Quantum free energy of a tilted sextic well at T = 1/2

With ħ and Boltzmann's constant 1, H = p²/2 + V on the whole line, and V = x⁶ + x² + x. Bound F = −T ln Z, where Z = tr e^(−H/T).

Bounds are rounded outwards (lower ones down, upper ones up), and the gaps between them come from the printed numbers, unless stated otherwise.

Take a Gaussian state centred at −3/20 with variances 1/5 in x and 9/7 in p. By Wick, ⟨x⁶⟩ ≈ 0.1620 and ⟨x²⟩ ≈ 0.2225, so ⟨H⟩ ≈ 0.6429 + 0.1620 + 0.2225 − 0.1500 ≈ 0.8774. The variances' product is (n + ½)² = 9/35, and that Bose occupation n gives the entropy S = (n + 1)ln(n + 1) − n ln n ≈ 0.0422. Any state has ⟨H⟩ − TS ≥ F (Gibbs–Bogoliubov), so F ≤ 0.8563.

Oscillator states |n⟩ of frequency 5/2 about −1/6 have ⟨H⟩ ≈ 0.16n³ + 0.34n² + 2.0746n + 0.85845, whose lowest values are 0.858, 3.433, 7.648, 14.462, 24.837. By Peierls's inequality their Boltzmann factors sum to at most Z, so all those with n ≤ 39 together give F ≤ 0.8556.

From below, V = (37/25)x² + x − 16/125 + P with P = (x² + 4/5)(x² − 2/5)² ≥ 0. Dropping P lowers every level, and leaves a harmonic well with floor −5493/18500 at −25/74 and ω² = 74/25. The floor plus T ln(2 sinh(ω/2T)), about −0.29692 + 0.84395, gives F ≥ 0.5470.

Golden–Thompson, tr e^(A+B) ≤ tr e^A e^B, puts F above its classical value: Z ≤ √(T/2π) ∫e^(−V/T). The first factor is 0.2821, and interval arithmetic puts the integral at most 1.5032, so F ≥ 0.4289. Keeping ω²(x + 1/4)²/2 with the kinetic energy, for ω = 2, Mehler's kernel gives Z ≤ √(ω/(2π sinh(ω/T))) ∫exp((κ(x + 1/4)² − V)/T) with κ = ω²/2 − Tω tanh(ω/2T) ≈ 1.036. The first factor is 0.1080, and with κ unrounded the integral is at most 2.155, so F ≥ 0.7289.

Jensen's inequality for paths about their centroid (Feynman–Hibbs) smears V with variance 1/(12T) = 1/6 into x⁶ + (5/2)x⁴ + (9/4)x² + x + 17/72. The same formula then bounds Z from below, with an integral of at least 0.5352, so F ≤ 0.9454. Binding paths to their centroid with frequency ω = 8/3 (Feynman–Kleinert) cuts the variance to v = (T/ω²)(u coth u − 1) ≈ 0.119, where u = ω/2T, and adds T ln(sinh u/u) − ω²v/2 ≈ 0.0708. The potential is then about x⁶ + 1.785x⁴ + 1.637x² + x + 0.2151. Unrounded, it gives an integral of at least 0.6564, so F ≤ 0.8433.

Another split, picked for its gap in a larger basis, is V = (91/16)x² + x − 125/32 + P with P = (x² + 5/2)(x² − 5/4)². Now keep P, and let Π project on the harmonic well's lowest states. The levels of ΠHΠ bound F from above. Replacing P by the smaller PΠ(ΠPΠ)⁻¹ΠP (Bazley–Fox) bounds it from below, and changes only finitely many harmonic levels, so the rest sum exactly. Gaps are relative to the estimated mean energy above V's minimum, Δ ≈ 1.08.
states | F ≥ | F ≤ | gap/Δ | time
2 | 0.777 | 0.938 | 15% | <0.01 s
4 | 0.812 | 0.828 | 1.5% | <0.01 s
6 | 0.8172 | 0.8204 | 0.30% | <0.01 s
8 | 0.81745 | 0.81833 | 0.081% | <0.01 s
12 | 0.817668 | 0.817719 | 0.0047% | <0.01 s
16 | 0.8176765 | 0.8176796 | 0.00029% | <0.01 s
24 | 0.8176774 | 0.8176776 | 1.9×10⁻⁵% | <0.01 s
With 12 states the first levels lie in [0.8224, 0.8226], [3.1438, 3.1440], [6.139, 6.143], [9.761, 9.770], [13.89, 13.93]. With the first split, 12 states would leave an unrounded gap of 0.11% of Δ.

These are the bounds on F over a range of temperatures, with each simple method's parameters chosen anew.
T | harmonic: F ≥ | classical: F ≥ | Mehler: F ≥ | 24 states | Gaussian: F ≤ | Peierls: F ≤ | Hibbs: F ≤ | Kleinert: F ≤
2 | −0.428 | −0.041 | 0.087 | [0.154, 0.155] | 0.294 | 0.257 | 0.166 | 0.162
1 | 0.375 | 0.458 | 0.652 | [0.724, 0.725] | 0.784 | 0.779 | 0.758 | 0.739
1/2 | 0.547 | 0.428 | 0.728 | [0.817, 0.818] | 0.857 | 0.856 | 0.946 | 0.844
1/4 | 0.563 | 0.261 | 0.705 | [0.822, 0.823] | 0.859 | 0.859 | 1.514 | 0.856
1/8 | 0.563 | 0.095 | 0.671 | [0.822, 0.823] | 0.859 | 0.859 | 5.594 | 0.858